Eight s and d bosons between the U(5), O(6) and SU(3) limits: the lowest L = 8 level

In the interacting boson model of a nucleus, eight bosons occupy one s and five d states. With n_d the number of d bosons, d̃_m = (−1)^m d_(−m) and T_k = [d† × d̃] coupled to rank k,
H = 6 n_d − Q·Q + n_d², Q = d†s + s†d̃ − 0.4 (√7/2) T₂,
in units of the quadrupole strength. Bound E, the lowest energy with angular momentum L = 8.

After allowing for any numerical error, bounds are rounded outwards (lower ones down, upper ones up), and gaps come from the printed numbers. In the pair matrices, diagonal elements are rounded down, and the others away from zero.

Q = 0.6 Q′ + 0.4 Q″ mixes generators of O(6) and SU(3), so Q·Q = 0.6 Q′·Q′ + 0.4 Q″·Q″ − 0.42 T₂·T₂. In the labels σ of O(6) and τ of O(5), Q′·Q′ = σ(σ + 4) − τ(τ + 3), while Q″·Q″ = C/2 − 3L(L + 1)/8 with the SU(3) Casimir C = λ² + μ² + λμ + 3λ + 3μ, and T₂·T₂ = [4n_d(n_d + 5) − 4τ(τ + 3) + L(L + 1)]/14. So at L = 8, H = f − 0.6 σ(σ + 4) − 0.2 C, with f = 6.6 n_d + 1.12 n_d² + 0.48 τ(τ + 3) + 12.96, and E is at least the sum of the parts' minima. This L allows τ = 4, 5, 6, 7, 8 with n_d = τ, τ + 2, …, and f is least at n_d = 4, τ = 4. With σ ≤ 8 and C ≤ 16·19 (at λ = 16, μ = 0), E ≥ 70.72 − 57.6 − 60.8 ≥ −47.68. The first two parts both conserve τ, and together are tridiagonal in n_d, since σ(σ + 4) = 8·12 − P†P with P = d̃·d̃ − s². At τ = 4 the diagonal is (20.32, 65.52, 129.28) and the off-diagonal −0.6·(√312, √120), with no eigenvalue below 17.93. Next, τ = 5 has none below 37.99, τ = 6 none below 62.01 and τ = 7 none below 90.04, nor does the remaining τ. So E ≥ 17.93 − 60.8 ≥ −42.87.

H is also a sum over 28 pairs, once one-body terms are shared among 7 partners. On the pair states (s², d²) of spin 0, (sd, d²) of spin 2 and d² of spin 4, the pair Hamiltonian, rounded so that its lowest eigenvalues can only fall, is [−1.4286, −4.4722; −4.4722, 3.0742], [−1.8972, 1.4967; 1.4967, 3.7542] and 3.4742, with lowest eigenvalues ≥ −4.1842, −2.2692 and 3.4742. So E ≥ 28·(−4.1842) ≥ −117.16. Fixing ⟨L·L⟩ = 72 gives −35.61. That optimum is no state, since its unrounded moments give ⟨|d†s − s†d̃|²⟩ ≈ −24.

Squares of one-body operators can't be negative, so they can be subtracted from H first, as can any multiple of L·L − 72, which vanishes in this sector. The best choice, rounded, is O₁†·O₁ + 0.651 (L·L − 72), with O₁ = −0.2 d†s + 0.32 s†d̃ + 0.01 (√7/2) T₂. The pair matrices become [0.1882, −4.186; −4.186, 11.4146], [−0.9668, 1.4945; 1.4945, 8.189] and −1.2052, with lowest eigenvalues ≥ −1.2008, −1.2046 and −1.2052. So E ≥ 28·(−1.2052) ≥ −33.75. Unrounded, the bound is −33.69. Reoptimized, it falls to −35.61 without the squares of rank 2, while any other one kind can be left out to these digits.

The lowest L = 8 states of the three symmetry limits, and diagonalization (32 states), give upper bounds. The relaxations' moments are uncertified.
source | bound on E | ⟨n_d⟩ | ⟨n_d²⟩ | ⟨Q·Q⟩
U(5) vibrator | ≤ −18.07 | 4.00 | 16.00 | 58.08
O(6) γ-soft rotor | ≤ −20.13 | 4.67 | 22.75 | 70.89
SU(3) rotor | ≤ −8.81 | 5.78 | 34.60 | 78.08
diagonalization | ≤ −29.62 | 4.43 | 20.17 | 76.36
with squares (30 ms) | ≥ −33.69 | 3.73 | 23.11 | 79.20
pairs and L·L (20 ms) | ≥ −35.61 | 3.29 | 26.29 | 81.61
So −33.69 ≤ E ≤ −29.62, with the lower bound from the unrounded squares, which aren't printed. Relative to the quadrupole energy 76.36, the gaps are 24% for the separate Casimirs, 17% for the tridiagonal bound, 7.8% for pairs with ⟨L·L⟩ fixed and 5.3% with squares. Those last two fix only the mean of L·L, and mixing 9/34 of the true L = 16 level into the L = 0 one meets that at the energy (9/34)·97.28 + (25/34)·(−78.38) ≈ −31.88, which no positivity condition could exclude.

Two lower bounds and the upper bound, for even L up to 8:
L | tridiagonal | with squares | E ≤
0 | −98.29 | −80.06 | −78.38
2 | −91.88 | −76.43 | −73.49
4 | −80.69 | −67.51 | −63.63
6 | −64.41 | −53.20 | −49.00
8 | −42.87 | −33.69 | −29.62
E(2) − E(0) lies between 1.95 and 6.57, and the ratio [E(4) − E(0)]/[E(2) − E(0)] between 1.91 and 7.57.